Free energy of the spin-½ transverse-field Ising antiferromagnet on the stacked honeycomb lattice at T = 4

The infinite stacked honeycomb lattice has sites A and B in each cell (x,y,z). The bonds are A–A(0,0,1), A–B, A–B(−1,0,0), A–B(0,−1,0), B–B(0,0,1) and their translates, where a bare letter means cell 0. Each site has Pauli matrices X, Y, Z, and H is the sum of XᵢXⱼ over bonds and −2 Zᵢ over sites. Bound f = −T ln tr e^(−H/T) per site.

Bounds are rounded outwards (lower ones down, upper ones up). Gaps and their scale Δ come from the printed numbers, and Δ is rounded up.

Cover the lattice with copies of a tile of N sites. The product of their Gibbs states gives Nf ≤ −T ln tr e^(−H_tile/T) + ⟨cut bonds⟩ (Gibbs–Bogoliubov). For a lower bound, put bonds related by H's symmetries in one class, and divide each coupling in the tile by the share of its class that the tiles keep. H is then the mean of that tiling's symmetric images, and as f is concave in H, Nf is at least the scaled tile's free energy.

The tile 1 = A, 2 = B has these levels.
even number of ↓: on ↑↑, ↓↓, [−4, 1; 1, 4] gives −√17, √17
odd number of ↓: on ↑↓, ↓↑, [0, 1; 1, 0] gives −1, 1
The trace is e^(1.0308) + e^(1/4) + e^(−1/4) + e^(−1.031) ≈ 5.2228, and the cut bonds average zero, so f ≤ −3.3060. It lacks a class of bond, and so gives no lower bound.

The tile 1 = A(0,0,−1), 2 = B(0,0,−1), 3 = A, 4 = B, repeated by (1,0,0), (0,1,0) and (0,0,2), has these levels.
even number of ↓: the characteristic polynomial has the factor E⁴ − 80E² + 512, and the levels are −8.543, −2.649, 0 (×4), 2.649, 8.543
odd number of ↓: −2 − 2√5, −4 (×2), 2 − 2√5, −2 + 2√5, 4 (×2), 2 + 2√5
With them unrounded, the trace is e^(2.14) + e^(1.62) + 2e^(1) + e^(0.66) + e^(0.62) + … ≈ 28.845, so f ≤ −3.3619. Scaling 1–2, 3–4 by 3 and 1–3, 2–4 by 2 makes the trace e^(2.98) + e^(2.85) + e^(1.28) + e^(1.28) + e^(0.78) + … ≈ 53.54, so f ≥ −3.9805.

These are the bounds from the most compact tiles found, with times that leave out that search.
N | bonds kept | f ≥ | f ≤ | time
2 | 1 of 5 | – | −3.3060 | <0.01 s
4 | 4 of 10 | −3.9805 | −3.3619 | 0.01 s
6 | 7 of 15 | −3.9191 | −3.3806 | 0.02 s
8 | 10 of 20 | −3.8338 | −3.3900 | 0.05 s
10 | 13 of 25 | −3.8153 | −3.3957 | 0.5 s

Now order the sites by z, then y, then x, then letter. Give each a shield, a few earlier sites, and let h be its bonds to earlier sites plus its field. By strong subadditivity, f is at least the mean over sites of ⟨h⟩ − T[S(site and shield) − S(shield)]. Each term alone is at least −T ln λmax(R), where R is e^(−h/T) traced over the site.
A has the earlier neighbours B(−1,0,0), B(0,−1,0), A(0,0,−1), and R has eigenvalues 2.321 (×6), 2.869 (×2). Its shield then grows by B(0,0,−1), B(1,−1,0).
B has the earlier neighbours A, B(0,0,−1), and R has eigenvalues 2.255 (×2), 2.521 (×2). Its shield then grows by B(1,−1,0), A(0,1,−1), A(1,0,−1).
So −2 ln(2.869 × 2.521) gives f ≥ −3.96. The Markov entropy decomposition instead minimizes that mean over density matrices that agree wherever their images under H's symmetries overlap, with shields grown to k sites. Its gap to the best tiling's f ≤ −3.3957 is given relative to Δ = 0.836, the most that the best lower bound lets f lie below −T ln 2.
k | unknown averages | f ≥ | gap/Δ | time
2 | 45 | −3.8553 | 55% | 0.1 s
3 | 93 | −3.7561 | 43% | 0.2 s
4 | 339 | −3.6360 | 29% | 1 s
5 | 1638 | −3.6079 | 25% | 24 s

These are some uncertified averages in the density matrices that attain those bounds, with a dash where none of them holds the sites.
average | k = 2 | k = 3 | k = 5
⟨XX⟩ on A, A(0,0,1) | −0.479 | −0.457 | −0.348
⟨XX⟩ on A, B | −0.479 | −0.419 | −0.351
⟨Z⟩ on A | 0.349 | 0.375 | 0.397
⟨XX⟩ on B(−1,0,0), B(0,−1,0) | 0.878 | 0.450 | 0.331
⟨XX⟩ on B(−1,0,0), A(0,0,−1) | 0.880 | 0.696 | 0.323
⟨XX⟩ on A, B(1,−1,0) | – | −0.765 | −0.346
⟨XX⟩ on B(0,0,−1), B(1,−1,0) | – | −0.828 | −0.592

With translations as the only lattice symmetry, k = 3 gives −3.7849. For comparison, the high-temperature series −T ln 2 − (13/4)T⁻¹ + (27/8)T⁻³ is no bound. It is set beside the bounds on f here.
T | k = 3 ≥ | tiles ≤ | series
16 | −11.344 | −11.255 | −11.293
8 | −6.057 | −5.871 | −5.945
4 | −3.757 | −3.395 | −3.532
2 | −3.024 | −2.463 | −2.589
1 | −2.915 | −2.234 | −0.568